Choosing moments to bound the energy of an acyclic C₁₄H₁₆ hydrocarbon in the Pariser–Parr–Pople model

The molecule is C₁₄H₁₆, with the SMILES C=CC(C=C)=CC(=C)C=C(C=C)C=C. Its 14 carbons, numbered in that order, have one π orbital each, and the 13 bonds are 1–2–3–4–5, 6–7–8, 9–10–11–12, 13–14, 3–6, 7–9 and 10–13. The Hamiltonian is H = −Σ tᵢⱼhᵢⱼ + U Σ nᵢ↑nᵢ↓ + Σ Vᵢⱼ(nᵢ − 1)(nⱼ − 1), where hᵢⱼ = Σσ (c†ᵢσ cⱼσ + h.c.) hops along a bond. The hopping tᵢⱼ is 2.2 eV on 2–3, 3–4, 6–7, 7–9, 10–11 and 10–13, and 2.6 eV on the other bonds, with U = 11.13 eV. The geometry is idealized as flat, with bonds of 1.4 Å and 120° angles; 1–2–3–4, 6–3–4–5, 2–3–6–7, 3–6–7–9, 6–7–9–10, 7–9–10–11, 13–10–11–12 and 9–10–13–14 are trans. The last sum has each pair of atoms once. At r Å apart, Vᵢⱼ is the Mataga–Nishimoto form U/(1 + Ur/14.4) rounded to 0.01 eV, which at the shortest distances gives 5.35 eV at 1.40 Å, 3.87 eV at 2.425 Å and 3.52 eV at 2.80 Å.

E₀ is the lowest energy of this finite lattice model with 14 π electrons. Which of 11 families of constraints raise a lower bound on it most?

Bounds are rounded outwards (lower ones down, upper ones up), and in the table of candidates, shares between 1.5% and 2% are rounded down. Unless stated otherwise, gaps and percentages come from the printed numbers.

The Hückel levels are ±5.135, ±4.585, ±3.510, ±2.600 (twice), ±1.474 and ±0.975 eV, so 14 free electrons close a shell below a gap of 1.950 eV, at a total of −41.76 eV. With the interaction, the best determinant found, which breaks spin symmetry with |n↑ − n↓| up to 0.69, gives E₀ ≤ −21.777 eV, and a matrix-product state of bond dimension 200 gives E₀ ≤ −25.394 eV. Their difference, 3.617 eV, serves as the correlation energy.

A ground state makes the matrix ⟨A†B⟩ positive semidefinite for A, B in any list of operators, and has ⟨A†(Σnᵢ − 14)⟩ = 0, so the least ⟨H⟩ under these conditions is a lower bound. The first list has 1, cᵢσ, nᵢ, nᵢ↑nᵢ↓, cᵢ↑cᵢ↓, the spins Sᵢ and their adjoints. Averaging over spin rotations, particle–hole conjugation and the symmetry (1↔12, 2↔11, 3↔10, 4↔13, 5↔14, 6↔9) leaves 229 unknown moments, and the bound is −41.760 eV, which up to rounding is no better than dropping the interaction. No state has the optimal moments found. They make atom 2 empty, single and double with probabilities p₀ = 0.000, p₁ = 1.000 and p₂ = 0.000, for which Cauchy–Schwarz limits √(⟨h₁₂⟩² + ⟨h₂₃⟩²) to √(8p₁)(√p₀ + √p₂) = 0.00, yet they have √(1.839² + 0.761²) = 1.99.

At atom 3 the equations of motion are
  [c₃↑, H] = −2.2c₂↑ − 2.2c₄↑ − 2.6c₆↑ + 11.13n₃↓c₃↑ + φc₃↑,
  [n₃↓c₃↑, H] = 11.13n₃↓c₃↑ + φn₃↓c₃↑ − 2.2(n₃↓c₂↑ − S⁻₃c₂↓ + c†₂↓c₃↑c₃↓) − 2.2(n₃↓c₄↑ − S⁻₃c₄↓ + c†₄↓c₃↑c₃↓) − 2.6(n₃↓c₆↑ − S⁻₃c₆↓ + c†₆↓c₃↑c₃↓),
where φ = 5.35(n₂ − 1) + 5.35(n₄ − 1) + 5.35(n₆ − 1) + 3.87(n₁ − 1) + … is the potential of the other atoms.
They suggest some of these 11 candidates, each taken together with adjoints, spin-rotated images and i ↔ j:
- Hubbard operators: nᵢ↓cᵢ↑ on the 14 atoms
- singlet pairs: cᵢ↑cⱼ↓ − cᵢ↓cⱼ↑ on the 13 bonds
- triplet pairs: cᵢ↑cⱼ↑ on the 13 bonds
- spin-dressed electrons: Sᶻᵢcⱼ↑ + S⁻ᵢcⱼ↓ on the 13 bonds
- pair-dressed holes: c†ⱼ↓cᵢ↑cᵢ↓ on the 13 bonds
- electron triples: cᵢ↑cᵢ↓cⱼ↑ on the 13 bonds
- exchange operators: Sᵢ·Sⱼ on the 13 bonds
- distant spin dressings: Sᶻᵢcₖ↑ + S⁻ᵢcₖ↓ on the 15 pairs i, k two bonds apart
- distant pairs: cᵢσ cₖσ′ on the 15 pairs i, k two bonds apart
- three-site operators: the spin-½ parts of c†cc, one factor per atom, on the 15 connected triples
- three-site density matrices: ρ ⪰ 0 on the 15 connected triples

Each round tries every candidate left. The table gives the share of the remaining gap that it closes, and the best is kept. A row ends when its family is kept, and too large means over 3500 moments. Nothing tried in round 6 reaches 2%, so we stop there. Figures for sets whose bounds aren't printed use unrounded values.

candidate | round 1 | round 2 | round 3 | round 4 | round 5 | round 6
Hubbard operators | 80%
singlet pairs | 55% | 0% | 11% | 1.8% | 3% | 0.3%
triplet pairs | 0% | 0% | 0% | 0% | 0% | <0.1%
spin-dressed electrons | 0% | 22% | 36%
pair-dressed holes | 56% | 5% | 12% | 6% | 9%
electron triples | 0% | 5% | 1.7% | 0.1% | 0.4% | 0.3%
exchange operators | 0% | 0% | 1% | 0% | 0% | 0%
distant spin dressings | 0% | 16% | 22% | 7% | 8% | too large
distant pairs | 0% | 0% | 0% | 0% | 0% | 0%
three-site operators | 0% | 8% | 13% | 13%
three-site density matrices | 78% | 40%

round | added | moments | largest block | seconds for the kept set | E₀ ≥ | gap/correlation energy
1 | Hubbard operators | 296 | 16 | 0.1 | −28.719 | 92%
2 | three-site density matrices | 556 | 16 | 0.6 | −27.402 | 56%
3 | spin-dressed electrons | 745 | 30 | 0.8 | −26.689 | 36%
4 | three-site operators | 2408 | 75 | 13 | −26.518 | 31%
5 | pair-dressed holes | 3135 | 89 | 21 | −26.418 | 28%

The spin-dressed electrons work together with the Hubbard operators: they raise the bound by under 0.001 eV in round 1, but by 0.742 eV in round 2. Once the Hubbard operators are in, the gain from three-site density matrices falls from 12.760 eV to 1.317 eV. Leaving one family out of the final set multiplies its gap by 1.36 (Hubbard operators), 2.0 (three-site density matrices), 1.36 (spin-dressed electrons), 1.19 (three-site operators) and 1.10 (pair-dressed holes).

Here are some uncertified moments of the optima found, beside the symmetry-averaged trial state's. Spin correlations are left out where the energy needn't fix them yet.

moment | round 1 | round 2 | round 5 | trial state
⟨n₁↑n₁↓⟩ | 0.115 | 0.126 | 0.131 | 0.129
⟨n₂↑n₂↓⟩ | 0.153 | 0.155 | 0.153 | 0.147
⟨n₃↑n₃↓⟩ | 0.164 | 0.153 | 0.169 | 0.162
⟨n₄↑n₄↓⟩ | 0.149 | 0.157 | 0.155 | 0.147
⟨n₅↑n₅↓⟩ | 0.115 | 0.125 | 0.132 | 0.128
⟨h₁₂⟩ | 1.590 | 1.604 | 1.636 | 1.655
⟨h₂₃⟩ | 0.844 | 0.774 | 0.701 | 0.627
⟨h₃₄⟩ | 0.835 | 0.812 | 0.720 | 0.623
⟨h₃₆⟩ | 1.312 | 1.378 | 1.439 | 1.488
⟨h₄₅⟩ | 1.586 | 1.589 | 1.632 | 1.654
⟨S₁·S₂⟩ | – | −0.468 | −0.478 | −0.498
⟨S₂·S₃⟩ | – | −0.122 | −0.095 | −0.080
⟨S₃·S₄⟩ | – | −0.122 | −0.096 | −0.079
⟨S₃·S₆⟩ | – | −0.385 | −0.359 | −0.399

The mean occupations per one-electron orbital, each rounded on its own, are:

level | round 1 | round 2 | round 5 | trial state
−5.135 | 1.976 | 1.966 | 1.944 | 1.935
−4.585 | 1.970 | 1.938 | 1.937 | 1.923
−3.510 | 1.947 | 1.934 | 1.919 | 1.888
−2.600 | 1.890 | 1.901 | 1.885 | 1.876
−1.474 | 1.741 | 1.790 | 1.838 | 1.815
−0.975 | 1.572 | 1.685 | 1.767 | 1.764
0.975 | 0.428 | 0.315 | 0.233 | 0.236
1.474 | 0.259 | 0.210 | 0.162 | 0.185
2.600 | 0.110 | 0.099 | 0.115 | 0.124
3.510 | 0.053 | 0.066 | 0.081 | 0.112
4.585 | 0.030 | 0.062 | 0.063 | 0.077
5.135 | 0.024 | 0.033 | 0.056 | 0.065

With the multipliers checked in interval arithmetic, the families kept give −26.418 ≤ E₀ ≤ −25.394 eV.